Local energies of the spin-(½, 1) XX chain with single-ion anisotropy

Each cell n ∈ ℤ has spins aₙ and bₙ of lengths ½ and 1 (ħ = 1), and

H = Σₙ [−(aˣₙbˣₙ + aʸₙbʸₙ) − (bˣₙaˣₙ₊₁ + bʸₙaʸₙ₊₁) + (bᶻₙ)²].

Bound the ground-state energy per cell, e, by Barta's inequality with Jastrow functions.

Bounds are rounded outwards (lower ones down, upper ones and ⟨H⟩ up). Gaps come from the printed bounds.

No off-diagonal element in the z basis is positive. The ground state is then nonnegative, so for any ψ > 0, e is an average of the local energy Hψ/ψ per cell over configurations, and at least its minimum. For spins of length s and z component m, put ψ = φ Π √binomial(2s, s + m). A step from m to m ± 1 then contributes s ∓ m in place of a square root. A pattern lists the sites in the order a₁, b₁, a₂, … and repeats. In patterns, +, 0 and − are m = 1, 0 and −1.

For φ = 1 the local energy is 1 on ↑+, −1 on ↑0, 0 on ↑+↑0 and −0.5 on ↑+↓0, and a search of all patterns finds nothing lower than −1.

For φ = Πₙ u^(2 (aᶻₙbᶻₙ + bᶻₙaᶻₙ₊₁)) v^((bᶻₙ)²), lowering aᶻₙ and raising bᶻₙ multiplies φ by u^(−2bᶻₙ₋₁ − 2bᶻₙ + 2aᶻₙ₊₁ − 1) v^(2bᶻₙ + 1); lowering bᶻₙ and raising aᶻₙ₊₁, by u^(−2aᶻₙ + 2bᶻₙ + 2bᶻₙ₊₁ − 1) v^(−2bᶻₙ + 1) (with the values before the move).

pattern | local energy | at u = 13/15, v = 9/13
↑+ | 1 | 1.0000
↑0 | −v | −0.6923
↑− | 1 − 2u⁴v⁻¹ | −0.6298
↑+↑0 | 0.5 − 0.5u⁻²v | 0.0391
↑+↓− | 1 − u⁻²v⁻¹ | −0.9231
↑0↓0 | −u⁻²v | −0.9217
↑0↓+↓0↑− | 0.5 − 0.5v − u²v⁻¹ | −0.9311

Each piece of the local energy depends on at most four consecutive spins, so a configuration is a path through overlapping words, and the lowest is a cycle. The table shows a few, including the lowest from a search of them all, the pattern ↑0↓+↓0↑−, so e ≥ −0.9311.

For φ = Πₙ u^(2 (aᶻₙbᶻₙ + bᶻₙaᶻₙ₊₁)) v^(2 aᶻₙaᶻₙ₊₁) w^((bᶻₙ)²) t^(bᶻₙbᶻₙ₊₁), lowering aᶻₙ and raising bᶻₙ multiplies φ by u^(−2bᶻₙ₋₁ − 2bᶻₙ + 2aᶻₙ₊₁ − 1) v^(−2aᶻₙ₋₁ − 2aᶻₙ₊₁) w^(2bᶻₙ + 1) t^(bᶻₙ₋₁ + bᶻₙ₊₁); lowering bᶻₙ and raising aᶻₙ₊₁, by u^(−2aᶻₙ + 2bᶻₙ + 2bᶻₙ₊₁ − 1) v^(2aᶻₙ + 2aᶻₙ₊₂) w^(−2bᶻₙ + 1) t^(−bᶻₙ₋₁ − bᶻₙ₊₁).

pattern | local energy | at u = 13/15, v = 17/18, w = 3/4, t = 25/23
↑+ | 1 | 1.0000
↑0 | −v⁻²w | −0.8408
↑− | 1 − 2u⁴v⁻²w⁻¹t⁻² | −0.4276
↑+↑0 | 0.5 − 0.5u⁻²v⁻²wt² | −0.1613
↑+↓− | 1 − u⁻²v²w⁻¹t² | −0.8707
↑0↑− | 0.5 − u²v⁻²w⁻¹ − 0.5u²v⁻²wt⁻² | −0.8900
↑0↓0 | −u⁻²v²w | −0.8907
↑0↓+↓0 | 1/3 − (1/3)(u⁻²v²wt + wt⁻¹) − (2/3)u²w⁻¹ | −0.8870

With words of six spins, the search finds no cycle below the pattern ↑0↓0, so e ≥ −0.8907.

A matrix-product state of bond dimension 32 gives e ≤ −0.799. Each row below optimizes one factor for every product of z components of its type and of even degree. Distances count places in the order above. The factors printed above were simplified, so a row of the same type can do better. A gap is the distance to −0.799 as a fraction of that bound's depth below the infinite-temperature energy of 2/3.

products | factors | e ≥ | gap | some lowest patterns | ⟨H⟩ in ψ | time
one site | 1 | −1 | 14% | ↓+, ↓0 | −0.49999 | 0.01 s
pairs, distance ≤ 1 | 3 | −0.927 | 8.7% | ↑+↓−, ↑0↓0, ↑−↓+ | −0.706 | 0.01 s
pairs, distance ≤ 2 | 5 | −0.890 | 6.2% | ↑+↓−, ↑0↑−, ↑0↓0 | −0.685 | 0.02 s
pairs, distance ≤ 3 | 7 | −0.845 | 3.1% | ↑0↓0, ↑+↓−↓+, ↑0↑0↓0↓0 | −0.764 | 0.03 s
pairs, distance ≤ 4 | 9 | −0.832 | 2.3% | ↑0↓0, ↑+↑−↓−, ↑+↓−↓+ | −0.775 | 0.2 s
degree ≤ 4, distance ≤ 2 | 9 | −0.890 | 6.2% | ↑+↓−, ↑0↓0, ↑−↓+ | −0.656 | 0.06 s
degree ≤ 4, distance ≤ 3 | 19 | −0.844 | 3.1% | ↑0↓0, ↑0↑0↓0↓0, ↑+↑−↓0↑+↓−↓0 | −0.768 | 0.3 s

So local energies and that state give −0.832 ≤ e ≤ −0.799. The lower bound comes from the optimized factors of the row “pairs, distance ≤ 4”, by a separate certificate that is not printed. For comparison, locally translation-invariant density matrices on seven spins give e ≥ −0.821 (2 s), a gap of 0.022, which is 1.5 times narrower than the 0.033 of local energies. Altogether, with those density matrices, −0.821 ≤ e ≤ −0.799.